The saturation field of a Heisenberg magnet on a square pyramid

Site i has spin sᵢ and spin vector Sᵢ (ħ = 1). When −BΣᵢ Sᵢᶻ is added, the fully polarized state is a ground state exactly when B ≥ B*. Enclose B* for
  (a) H = S₁·S₂ + S₁·S₄ + 3S₁·S₅ + 3S₂·S₃ + S₂·S₅ + 3S₃·S₄ + 3S₃·S₅ + S₄·S₅, with all spins 1/2
  (b) H = S₁·S₂ + S₁·S₄ + S₁·S₅ + S₂·S₃ + S₂·S₅ + S₃·S₄ + S₃·S₅ + S₄·S₅, with all spins 1/2
  (c) H = S₁·S₂ + S₁·S₄ + S₁·S₅ + S₂·S₃ + S₂·S₅ + S₃·S₄ + S₃·S₅ + S₄·S₅, with all spins 1
  (d) H = 2S₁·S₂ + 2S₁·S₄ + S₁·S₅ + 2S₂·S₃ + S₂·S₅ + 2S₃·S₄ + S₃·S₅ + S₄·S₅, with all spins 1/2

(a) Put nᵢ = sᵢ − Sᵢᶻ ≥ 0 and let J be the couplings. Counted from the polarized state, the energy is Σ Jnᵢnⱼ + Σ (B − Σⱼ Jsⱼ)nᵢ plus the transverse exchange. With |A|² = A†A, that exchange is the cross part of W/2, where
  W = (1/4)|3S₂⁺ + 4S₃⁺ + 3S₄⁺ + 3S₅⁺|² + (1/8)|8S₁⁺ + S₂⁺ + S₄⁺ + 3S₅⁺|² + (13/8)|−S₂⁺ − S₄⁺ + S₅⁺|² + 4|S₂⁺ − S₄⁺|².
The rest of W is Σ κᵢSᵢ⁻Sᵢ⁺, and Sᵢ⁻Sᵢ⁺ = nᵢ(2sᵢ + 1 − nᵢ) ≤ 2sᵢnᵢ. Both W and Σ Jnᵢnⱼ are nonnegative and can be dropped. So no number of flips lowers the energy once B ≥ Σⱼ Jsⱼ + κᵢsᵢ at every site:
site | Σⱼ Jsⱼ | κᵢ | field
1 | 5/2 | 8 | 13/2
2 | 5/2 | 9/4 + 1/8 + 13/8 + 4 = 8 | 13/2
3 | 9/2 | 4 | 13/2
4 | 5/2 | 9/4 + 1/8 + 13/8 + 4 = 8 | 13/2
5 | 4 | 9/4 + 9/8 + 13/8 = 5 | 13/2
So B* ≤ 13/2.

One magnon, made by Σ uᵢSᵢ⁻, lowers the energy if B < Σ Jsᵢsⱼ(uᵢ − uⱼ)²/Σ sᵢuᵢ². With u = (1, −1, 3, −1, −2),
  B* ≥ [(1/2)·2² + (3/4)·3² + (3/2)·4² + (1/2)·1² + (3/4)·5²]/[(3/2)·1² + (1/2)·3² + (1/2)·2²] = 13/2 = 6.5. The bounds meet, so B* = 13/2 = 6.5.

(b) Now
  W = (1/2)|2S₁⁺ + S₂⁺ + S₄⁺ + S₅⁺|² + (1/2)|S₂⁺ + 2S₃⁺ + S₄⁺ + S₅⁺|² + |S₂⁺ − S₄⁺|².
It is enough that B reach these fields:
site | Σⱼ Jsⱼ | κᵢ | field
1 | 3/2 | 2 | 5/2
2 | 3/2 | 1/2 + 1/2 + 1 = 2 | 5/2
3 | 3/2 | 2 | 5/2
4 | 3/2 | 1/2 + 1/2 + 1 = 2 | 5/2
5 | 2 | 1/2 + 1/2 = 1 | 5/2
So B* ≤ 5/2.

With u = (0, −1, 0, −1, 2),
  B* ≥ [1² + (1/2)·2² + (1/2)·3²]/[1² + (1/2)·2²] = 5/2 = 2.5. The bounds meet, so B* = 5/2 = 2.5.

(c) Now
  W = (1/2)|2S₁⁺ + S₂⁺ + S₄⁺ + S₅⁺|² + (1/2)|S₂⁺ + 2S₃⁺ + S₄⁺ + S₅⁺|² + |S₂⁺ − S₄⁺|².
It is enough that B reach these fields:
site | Σⱼ Jsⱼ | κᵢ | field
1 | 3 | 2 | 5
2 | 3 | 1/2 + 1/2 + 1 = 2 | 5
3 | 3 | 2 | 5
4 | 3 | 1/2 + 1/2 + 1 = 2 | 5
5 | 4 | 1/2 + 1/2 = 1 | 5
So B* ≤ 5.

With u = (0, −1, 0, −1, 2),
  B* ≥ [4·1² + 2·2² + 2·3²]/[2·1² + 2²] = 5. The bounds meet, so B* = 5.

(d) Now
  W = (1/4)|4S₁⁺ + 2S₂⁺ + 2S₄⁺ + S₅⁺|² + (1/4)|2S₂⁺ + 4S₃⁺ + 2S₄⁺ + S₅⁺|² + (9/2)|S₅⁺|² + 2|S₂⁺ − S₄⁺|².
It is enough that B reach these fields:
site | Σⱼ Jsⱼ | κᵢ | field
1 | 5/2 | 4 | 9/2
2 | 5/2 | 1 + 1 + 2 = 4 | 9/2
3 | 5/2 | 4 | 9/2
4 | 5/2 | 1 + 1 + 2 = 4 | 9/2
5 | 2 | 1/4 + 1/4 + 9/2 = 5 | 9/2
So B* ≤ 9/2.

With u = (1, −1, 1, −1, 0),
  B* ≥ [2·2² + 1²]/[2·1²] = 9/2 = 4.5. The bounds meet, so B* = 9/2 = 4.5.